18 spin-polarized electrons on Haldane's sphere at 2l = 31 with Coulomb repulsion in the n = 1 level

N = 18 spin-polarized electrons share the 32 orbitals of one Landau level on a sphere, a finite shell with l = 31/2. That is the value 2l = (5/3) N + 1 of Jain's ν = 3/5 state. With n_m the number of pairs of angular momentum 2l − m (m odd), and Haldane's pseudopotentials V_m as coefficients,
H = 0.4527 n₁ + 0.3518 n₃ + 0.2633 n₅ + 0.2233 n₇ + 0.1992 n₉ + 0.183 n₁₁ + 0.1712 n₁₃ + 0.1624 n₁₅ + 0.1557 n₁₇ + 0.1504 n₁₉ + 0.1464 n₂₁ + 0.1432 n₂₃ + 0.1409 n₂₅ + 0.1393 n₂₇ + 0.1383 n₂₉ + 0.1378 n₃₁.
These are the rounded values for 1/r (in units of e²/εℓ) in the n = 1 Landau level, with r the chord in magnetic lengths ℓ and radius √(29/2). There is no neutralizing background. Bound the ground-state energy E.

Bounds are rounded outwards (lower ones down, upper ones up), and the certificate's constant down. Gaps come from the printed numbers.

The 16 numbers n_m ≥ 0 sum to 153. Spread evenly over the pair states they give 36.530, the mean energy of all 4.7×10⁸ states. The occupations 11000001111111110000000111111100 of the L_z orbitals give E ≤ 35.537. An unrestricted determinant (0.4 s) gives E ≤ 35.460. Gaps to the best upper bound are given as shares of the 1.070 gained below that mean.

Minimizing ⟨H⟩ over mean n_m, under conditions that every state obeys, bounds E from below. The rank-k density multipole has the square G_k = 18 + 2 Σ R_k(m) n_m ≥ 0, where the 6j symbol in R_k(m) = 32(−1)^m{31/2 31/2 31−m; 31/2 31/2 k} makes it a polynomial in x = (31 − m)(32 − m)/511.5 − 1: R₁ = x, R₂ = (1023 x² + 2 x − 341)/680. The 14 holes form h_m = n_m − (1/8) w_m ≥ 0 pairs in a channel of w_m states, so n₁ ≥ 61/8, n₃ ≥ 57/8, n₅ ≥ 53/8 and so on.
With G₁ alone, the minimum 29.768 has n₉ ≈ 109.26 and n₁₁ ≈ 43.74, where R₁ ≈ −0.011, −0.179 and G₁ = 0. Dually, with rounded multipliers, every V_m ≥ 0.2002 + 0.0964 R₁, and Σ R_k n_m ≥ −9, so E ≥ 153·0.2002 − 9·0.0964 ≥ 29.763.
With G₁ and G₂ alone, the minimum 32.614 has n₅ ≈ 40.63, n₇ ≈ 75.22 and n₃₁ ≈ 37.15, where R₂ ≈ −0.292, −0.456, 1.000 and G₁ = G₂ = 0. Dually, again with rounded multipliers, every V_m ≥ 0.2255 + 0.1497 R₁ + 0.0618 R₂, so E ≥ 153·0.2255 − 9·0.2115 ≥ 32.598.
With G₁, …, G₃ alone, the minimum 34.469 has n₁ ≈ 9.84, n₅ ≈ 73.23, n₁₇ ≈ 40.49 and n₁₉ ≈ 29.44, where R₃ ≈ 0.155, −0.435, 0.376, 0.207 and G₁ = G₂ = G₃ = 0.
With G₁, …, G₄ alone, the minimum 34.751 has n₁ ≈ 13.74, n₅ ≈ 61.86, n₁₅ ≈ 63.37, n₁₇ ≈ 1.02 and n₃₁ ≈ 13.01, where R₄ ≈ −0.155, −0.076, −0.233, −0.400, 1.000 and G₁ = G₂ = G₃ = G₄ = 0.
Each row gives the bound, and the multipole that its minimum violates most, both from unrounded n_m.
conditions | E ≥ | gap | worst multipole | time
G_k, k ≤ 1 | 29.768 | 532% | G₂ = −131 | <1 ms
G_k, k ≤ 2 | 32.614 | 266% | G₃ = −130 | 1 ms
G_k, k ≤ 3 | 34.469 | 93% | G₄ = −53 | 2 ms
G_k, k ≤ 4 | 34.751 | 66% | G₁₇ = −60 | 2 ms
G_k, k ≤ 5 | 34.753 | 66% | G₁₇ = −59 | 2 ms
G_k, k ≤ 6 | 34.753 | 66% | G₁₇ = −59 | 3 ms
G_k, k ≤ 8 | 34.794 | 62% | G₉ = −59 | 4 ms
G_k, k ≤ 10 | 34.876 | 55% | G₁₆ = −17 | 7 ms
G_k, k ≤ 12 | 34.876 | 55% | G₁₆ = −17 | 10 ms
G_k, k ≤ 16 | 34.911 | 51% | G₂₁ = −6.9 | 10 ms
G_k, k ≤ 20 | 34.911 | 51% | G₂₁ = −6.9 | 20 ms
G_k, k ≤ 28 | 34.916 | 51% | G₂₉ = −0.95 | 50 ms
G_k, k ≤ 31 | 34.919 | 51% | all ≥ 0 | 40 ms
all G_k, holes | 34.949 | 48% | all ≥ 0 | 40 ms
Onsager's choice, subtracting the potential's own multipole expansion, gives 33.518 (gap 181%).

A rounded certificate for the full linear program subtracts
0.09077 G₁ + 0.05252 G₂ + 0.02227 G₃ + 0.00542 G₄ + 0.0013 G₇ + 0.00157 G₈ + 0.00091 G₉ + 0.00004 G₁₄ + 0.00047 G₁₅ + 0.00037 G₁₆ + 0.00013 G₁₇ + 0.01408 h₃ + 0.00056 h₁₃ + 0.00058 h₂₉ + 0.00122 h₃₁
from H, leaving the constant −3.060435 and pair energies ≥ 0.248421. So E ≥ 153·0.248421 − 3.060435 ≥ 34.947. The best trial state's excess of 0.513 over that sits, by unrounded values, in G₂ (23%), h₃ (23%), G₃ (17%), G₁ (15%) and G₄ (13%), with the other 9% in smaller terms. The unrounded certificate, which isn't printed, proves the stronger 34.949.

For cubic O, O†O + OO† has no three-body part, so it constrains the n_m too. Its positivity for O = a†a†a† (T1: 42 blocks up to 5×5, 90 ms) gives 35.064 (gap 37%). Adding O = a†a†a (T2: 46 blocks up to 16×16, 0.2 s) gives 35.177 (gap 26%). In all, 35.177 ≤ E ≤ 35.460, with the lower bound from the run with T2, whose own certificate isn't printed.

The mean n_m for m ≤ 19 at each optimum, and the structure factor from all the unrounded n_m (uncertified):
m | x | spread evenly | linear program | + T1, T2 | best trial
1 | 0.82 | 18.82 | 14.37 | 14.20 | 15.24
3 | 0.59 | 17.58 | 7.13 | 13.03 | 15.49
5 | 0.37 | 16.35 | 35.76 | 24.19 | 18.33
7 | 0.17 | 15.11 | 13.30 | 17.89 | 17.69
9 | −0.01 | 13.88 | 15.60 | 13.59 | 15.29
11 | −0.18 | 12.65 | 6.69 | 10.58 | 12.35
13 | −0.33 | 11.41 | 4.63 | 9.17 | 10.24
15 | −0.47 | 10.18 | 13.62 | 9.32 | 9.62
17 | −0.59 | 8.95 | 8.91 | 9.93 | 9.07
19 | −0.70 | 7.71 | 11.45 | 9.68 | 8.07
G_k/18 for k = 1, …, 12, linear program: 0, 0, 0, 0, 2.35, 0.79, 0, 0, 0, 0.71, 1.10, 1.72.
+ T1, T2: 0.00, 0.04, 0.11, 0.37, 1.55, 0.59, 0.37, 0.33, 0.42, 0.67, 0.83, 0.80.
Best trial: 0.05, 0.12, 0.21, 0.69, 0.91, 0.48, 0.47, 0.54, 0.56, 0.56, 0.57, 0.59.

Adding ⟨H⟩ ≤ 35.461 (just above the upper bound) and extremizing each quantity proves that every ground state has 9.74 ≤ ⟨n₁⟩ ≤ 18.65, 9.65 ≤ ⟨n₃⟩ ≤ 27.38, 0.79 ≤ ⟨G₅⟩ ≤ 31.78 and G₁ ≤ 3.13. As L(L + 1) = 255.75 G₁, its angular momentum is L ≤ 27, out of a possible 126.